Bounds from closed walks for the Hubbard model on the two-leg ladder at n = 1

Spin-½ electrons move on an infinite one-dimensional lattice with sites A and B in each cell. Each cell's bonds, with the far end's cell offset in brackets, are of two types:
  α (legs): A–A(1), B–B(1), with t = 1
  β (rungs): A–B, with t = 2
Each site has three bonds.

  H = −Σ_bonds t T_ij + Σ_sites U d_i,

with T_ij = Σ_σ (c†_iσ c_jσ + h.c.), n_i = n_i↑ + n_i↓ and d_i = n_i↑ n_i↓. Here U = 6. There is n = 1 electron per site, and e is the ground-state energy per site. What do closed walks prove about e and ⟨d⟩?

Bounds are rounded outwards (lower ones down, upper ones up). Gaps come from the printed bounds, as does the percentage after “at least”, which is rounded down.

The Langer–Mattis bound. The lattice is bipartite, so averaging over particle–hole conjugation makes every ⟨n_iσ⟩ = ½. Then b_iσ = (2n_i,−σ − 1)c_iσ has {b, b†} = 1 and ⟨{c, b†}⟩ = 0, so c and b obey Pauli's principle as two orbitals would. Since d = (c†b + b†c)/4 + n_σ/2, H is quadratic in them apart from U/4 per site, and a level ε of the hopping matrix gives the block [[ε, 0.75], [0.75, 0]] for each spin. Filling the negative levels gives
  e ≥ 1.5 − avg √(ε² + 2.25),
where avg is the mean over that matrix's spectrum. The Fermi sea in a staggered magnetic field ±Δ has ⟨d_i⟩ = ¼ − m_i², m_i being its staggered shift of ⟨n_i↑⟩. With |U|m² ≥ 2Δm − Δ²/|U|,
  e ≤ 1.5 + Δ²/6 − avg √(ε² + Δ²).

At wave number k the levels solve ε² + (4 cos k)ε − 2 + 2 cos 2k = 0. Let w count the walks of j steps to each site, weighted by the product of their t. Then Σw², averaged over the start, is M_2j = avg ε^2j.
  From A (and likewise B), by j:
    1: 2 on B; 1 on A(−1), A(1). Σw² = 6.
    2: 6 on A; 4 on B(−1), B(1); 1 on A(−2), A(2). Σw² = 70.
    3: 20 on B; 15 on A(−1), A(1); 6 on B(−2), B(2); 1 on A(−3), A(3). Σw² = 924.
    4: 70 on A; 56 on B(−1), B(1); 28 on A(−2), A(2); 8 on B(−3), B(3); 1 on A(−4), A(4). Σw² = 12870.
    5: 252 on B; 210 on A(−1), A(1); 120 on B(−2), B(2); 45 on A(−3), A(3); 10 on B(−4), B(4); 1 on A(−5), A(5). Σw² = 184756.
    6: 924 on A; 792 on B(−1), B(1); 495 on A(−2), A(2); 220 on B(−3), B(3); 66 on A(−4), A(4); 12 on B(−5), B(5); 1 on A(−6), A(6). Σw² = 2704156.
So M_2 = 6, M_4 = 70, M_6 = 924, M_8 = 12870, M_10 = 184756 and M_12 = 2704156.

In x = ε², the square root has negative even derivatives and positive odd ones. So Gauss's quadrature overestimates its mean, and Radau's, with an extra node at x = 0, underestimates it.
  One Gauss node, at M_2: e ≥ 1.5 − √(6 + 2.25) ≥ −1.3723.
  One Radau node, at M_4/M_2 = 35/3 with weight M_2²/M_4 = 18/35, and Δ = 2.3: 1.5 + 529/600 − (17/35) × 2.3 − (18/35)√(35/3 + 5.29) gives e ≤ −0.8532.
More nodes are zeros of the orthogonal polynomials P_(j+1) = εP_j − a_j P_(j−1), with a_j = 6, 17/3, 161/51, 12723/2737, ≈3.5343, ≈4.3985. Numbers marked ≈ are rounded from exact fractions, which the later steps use. An equation with ≈ has rounded coefficients, and the nodes solve the exact one. Each sum is of weight × square root, and its bound is certified from unrounded values.
  Gauss, to M_6: 17x² − 252x + 322 = 0 at 1.41234 and 13.41119; 0.61766 × 1.91372 + 0.38234 × 3.95742 ≈ 2.69511, so e ≥ −1.1952.
  Radau, to M_8, Δ = 2.3: 161x² − 3135x + 11781 = 0 at 5.08670 and 14.38535; 0.35999 × 2.30000 + 0.34487 × 3.22129 + 0.29514 × 4.43569 ≈ 3.24805, so e ≤ −0.8663.
  Gauss, to M_10: 4241x³ − 97570x² + 532521x − 283910 = 0 at 0.59668, 7.55039 and 14.85929; 0.48131 × 1.68721 + 0.27289 × 3.13056 + 0.24580 × 4.13634 ≈ 2.68308, so e ≥ −1.1831.
  Radau, to M_12, Δ = 2.3: x³ − 27.405x² + 211.21x − 388.8 ≈ 0 at 2.68390, 9.54676 and 15.17425; 0.29800 × 2.30000 + 0.27262 × 2.82381 + 0.22162 × 3.85185 + 0.20776 × 4.52374 ≈ 3.24873, so e ≤ −0.8670.
Walks of 16 steps give −1.1818 ≤ e ≤ −0.8670, and of 24 or 32 steps give −1.1815 ≤ e ≤ −0.8671, in <0.1 s. By Radau's rule the lower formula is at most −1.1814.

Anderson's bound instead spreads one cell of H − μN over equivalent terms of an operator h on the sites A0 B0 A1 B1 A2 B2, numbered from 1, and takes its lowest level over all particle numbers. Sites are named by position, so B1 is site B of cell 1. The best weights, at μ = 3.86, round to
  h = −2(T_13 + T_24 + T_35 + T_46)/4 − 0.63(T_12 + T_56)/2 − 1.37 T_34 + 3.05(d_1 + d_2 + d_5 + d_6)/4 + 8.95(d_3 + d_4)/2 − 2.67(n_1 + n_2 + n_5 + n_6)/4 − 5.05(n_3 + n_4)/2.
With 0, 1, 2, … electrons the lowest levels are about 0.00, −4.06, −6.87, −7.83, −8.69, −9.30, −9.895, −9.868, −9.84, −9.55, −9.16, −6.92, −3.44. The proved minimum gives e ≥ [−9.8946 + 3.86 × 2]/2 = −1.0873.
Below, U varies, and the best bounds' gap is relative to |upper bound|.
U | Langer–Mattis | cluster | upper bound | gap
1.5 | −1.7153 | −1.6973 | −1.6307 | 4.1%
3 | −1.4987 | −1.4502 | −1.3112 | 11%
6 | −1.1815 | −1.0873 | −0.8671 | 25%
12 | −0.8018 | −0.6848 | −0.4810 | 42%
24 | −0.4656 | −0.3742 | −0.2474 | 51%
The cluster is better in every row. At large U the two formulas tend to −12/|U| and −6/|U|.

At U = 6, a matrix-product state of bond dimension 100 improves the upper bound to −1.0528, so at least 59% of the gap between the two 32-step bounds lies on the upper side. Thus −1.0873 ≤ e ≤ −1.0528. The lower bound comes from the cluster, as worked above. Since e is concave in U with slope ⟨d⟩, the chord to U = 12 gives ⟨d⟩ ≥ (−0.6848 + 1.0528)/6 ≥ 0.061, and that to U = 3 gives ⟨d⟩ ≤ (−1.0528 + 1.4502)/3 ≤ 0.133. Uncertified, the lower formula's slope is 0.087, and the best trial state has 0.095.